Sturmian bounds for HeH₇⁸⁺ as a piece of the face-centred cubic lattice

Nuclei 1–8, of charges 1, 1, 2, 1, 1, 1, 1, 1, are fixed at (0,1,1), (0,2,0), (0,2,2), (1,1,0), (1,1,2), (2,0,0), (2,1,1) and (2,2,2), in units of 1/√2. An electron in ℝ³, at distances r₁, …, r₈ from them, has H = −½Δ − 1/r₁ − 1/r₂ − 2/r₃ − 1/r₄ − … − 1/r₈ in atomic units. We enclose its ground energy E.

Bounds are rounded outwards (lower ones down, upper ones up), and the ratios Mv/v up for E's lower bound and down for its upper one. Gaps and percentages of −E come from the printed bounds.

The point group Cs makes the sites within {1,5}, {2,8} and {4,7} equivalent. The table gives the distances Rᵢⱼ, the potential of the other charges Zⱼ, and ⟨H⟩ (rounded up) in each nucleus's own 1s orbital. Distances, overlaps and matrices are shown rounded, but used unrounded.
site | to 1 | to 2 | to 3 | to 4 | to 5 | to 6 | to 7 | to 8 | Σ Zⱼ/Rᵢⱼ | 1s energy
1 | 0 | 1 | 1 | 1 | 1 | 1.73 | 1.41 | 1.73 | 6.86 | −5.80
2 | 1 | 0 | 1.41 | 1 | 1.73 | 2 | 1.73 | 2 | 5.57 | −5.17
3 | 1 | 1.41 | 0 | 1.73 | 1 | 2.45 | 1.73 | 1.41 | 4.98 | −6.84
4 | 1 | 1 | 1.73 | 0 | 1.41 | 1 | 1 | 1.73 | 6.44 | −5.60
6 | 1.73 | 2 | 2.45 | 1 | 1.73 | 0 | 1 | 2 | 4.97 | −4.75
Site 3 gives E ≤ −6.84, and merging all 9 units of charge gives E ≥ −40.5.

In the inner product of −½Δ + k²/2, k/rᵢ = Σₙ Pᵢₙ/n, where Pᵢₙ projects on the n² Sturmians of shell n about site i (hydrogen orbitals, all with exponent k). So H ≥ −k²/2 exactly when K = Σ ZᵢPᵢₙ/n is at most k (Birman–Schwinger). Past shell N, replacing 1/n by 1/(N+1) raises K and gives a lower bound on E, while replacing it by 0 gives an upper bound. As Σₙ Pᵢₙ = 1, either leaves a finite matrix.

For N = 1, K ≤ 4.5 + ½Σ ZᵢPᵢ₁, and that sum's nonzero eigenvalues are those of Mᵢⱼ = S(Rᵢⱼ)Zⱼ, with the overlap S(R) = (1+kR)e^(−kR). For a positive v, the top one lies between the least and greatest (Mv)ᵢ/vᵢ (Collatz–Wielandt). At k = 5.6, S(1) = 0.024, S(1.41) = 0.0032, S(1.73) = 0.00066 and the rest are under 0.0005. Here are M, with its columns summed over equivalent sites, and a v:
M | 1,5 | 2,8 | 3 | 4,7 | 6 | v | Mv/v
1 | 1.024 | 0.025 | 0.049 | 0.028 | 0.001 | 1 | 1.127
2 | 0.025 | 1.000 | 0.006 | 0.025 | <0.001 | 1 | 1.057
3 | 0.049 | 0.006 | 2 | 0.001 | <0.001 | 1 | 2.057
4 | 0.028 | 0.025 | 0.001 | 1.024 | 0.024 | 1 | 1.103
6 | 0.001 | <0.001 | <0.001 | 0.049 | 1 | 1 | 1.051
So K ≤ 4.5 + 2.057/2 ≤ 5.6, and E ≥ −15.68.
For the upper bound, K ≥ Σ ZᵢPᵢ₁. At k = 2.5, S(1) = 0.287, S(1.41) = 0.132, S(1.73) = 0.070, S(2) = 0.040 and S(2.45) = 0.016. Here are M, with its columns summed over equivalent sites, and a v:
M | 1,5 | 2,8 | 3 | 4,7 | 6 | v | Mv/v
1 | 1.287 | 0.357 | 0.575 | 0.419 | 0.070 | 2 | 2.537
2 | 0.357 | 1.040 | 0.264 | 0.357 | 0.040 | 1 | 2.905
3 | 0.575 | 0.264 | 2 | 0.140 | 0.016 | 3 | 2.517
4 | 0.419 | 0.357 | 0.140 | 1.287 | 0.287 | 1 | 2.904
6 | 0.140 | 0.081 | 0.031 | 0.575 | 1 | 0 | –
So K reaches 2.517 ≥ 2.5, and E ≤ −3.125.

More shells, with k tuned, give these bounds in interval arithmetic. Only functions invariant under Cs are needed, as the ground state is positive.
N | functions | tail 9/(N+1) | lower | upper | gap/(−E) | time
1 | 5 | 9/2 | −15.2 | −3.2 | 155% | 30 ms
2 | 23 | 3 | −9.62 | −5.19 | 57% | 20 ms
3 | 62 | 9/4 | −8.16 | −6.68 | 19% | 30 ms
4 | 130 | 9/5 | −7.88 | −7.41 | 6.1% | 40 ms
6 | 385 | 9/7 | −7.780 | −7.691 | 1.2% | 0.1 s
8 | 852 | 1 | −7.763 | −7.726 | 0.48% | 0.6 s
10 | 1595 | 9/11 | −7.756 | −7.736 | 0.26% | 2.3 s
From N = 6 to 10 the gap falls like N^−2.9. The upper bound passes site 3's −6.84 by N = 4. An uncertified Ritz calculation in 389 Gaussians gives −7.749.

A cut only misprices the weight beyond it. Here, uncertified, are the N = 10 trial state's weights ⟨Pᵢₙ⟩ in percent, the Gaussians' ⟨1/rᵢ⟩ = −∂E/∂Zᵢ, and the same derivative of the N = 2 lower bound.
site | n=1 | 2 | 3 | 4 | 5 | 6 | n>6 | ⟨1/rᵢ⟩ | at N=2
1 | 21.7 | 40.8 | 28.5 | 6.2 | 1.2 | 0.5 | 1.1 | 1.29 | 1.52
2 | 4.5 | 18.7 | 36.0 | 28.8 | 8.0 | 1.5 | 2.5 | 0.848 | 1.37
3 | 28.6 | 31.2 | 26.1 | 11.0 | 2.0 | 0.5 | 0.6 | 1.38 | 3.93
4 | 8.9 | 23.8 | 32.6 | 22.4 | 7.3 | 1.8 | 3.2 | 0.945 | 1.36
6 | 1.0 | 5.9 | 17.9 | 28.4 | 24.8 | 12.2 | 9.8 | 0.604 | 1.35
So ⟨−½Δ⟩ ≈ −7.749 + 2×1.29 + 2×0.848 + 2×1.38 + 2×0.945 + 0.604 ≈ 1.8. Cutting only some sites from 8 shells to 2 drops the lower bound from −7.763 to −8.045 for {4,7} (3.6% of −E), −8.041 for {6} (3.6%), −8.016 for {2,8} (3.3%), −7.852 for {3} (1.2%) and −7.832 for {1,5} (0.89%).

Changing the charge of {3}, at N = 8:
charge | E
0.5 | [−6.249, −6.237]
1 | [−6.671, −6.659]
1.5 | [−7.155, −7.139]
2 | [−7.763, −7.726]
2.5 | [−8.63, −8.50]
3 | [−9.86, −9.57]
E is concave in it, with slope −⟨1/r₃⟩. So the chords from 2 to 1.5 and 2.5 prove 1.1 ≤ ⟨1/r₃⟩ ≤ 1.81.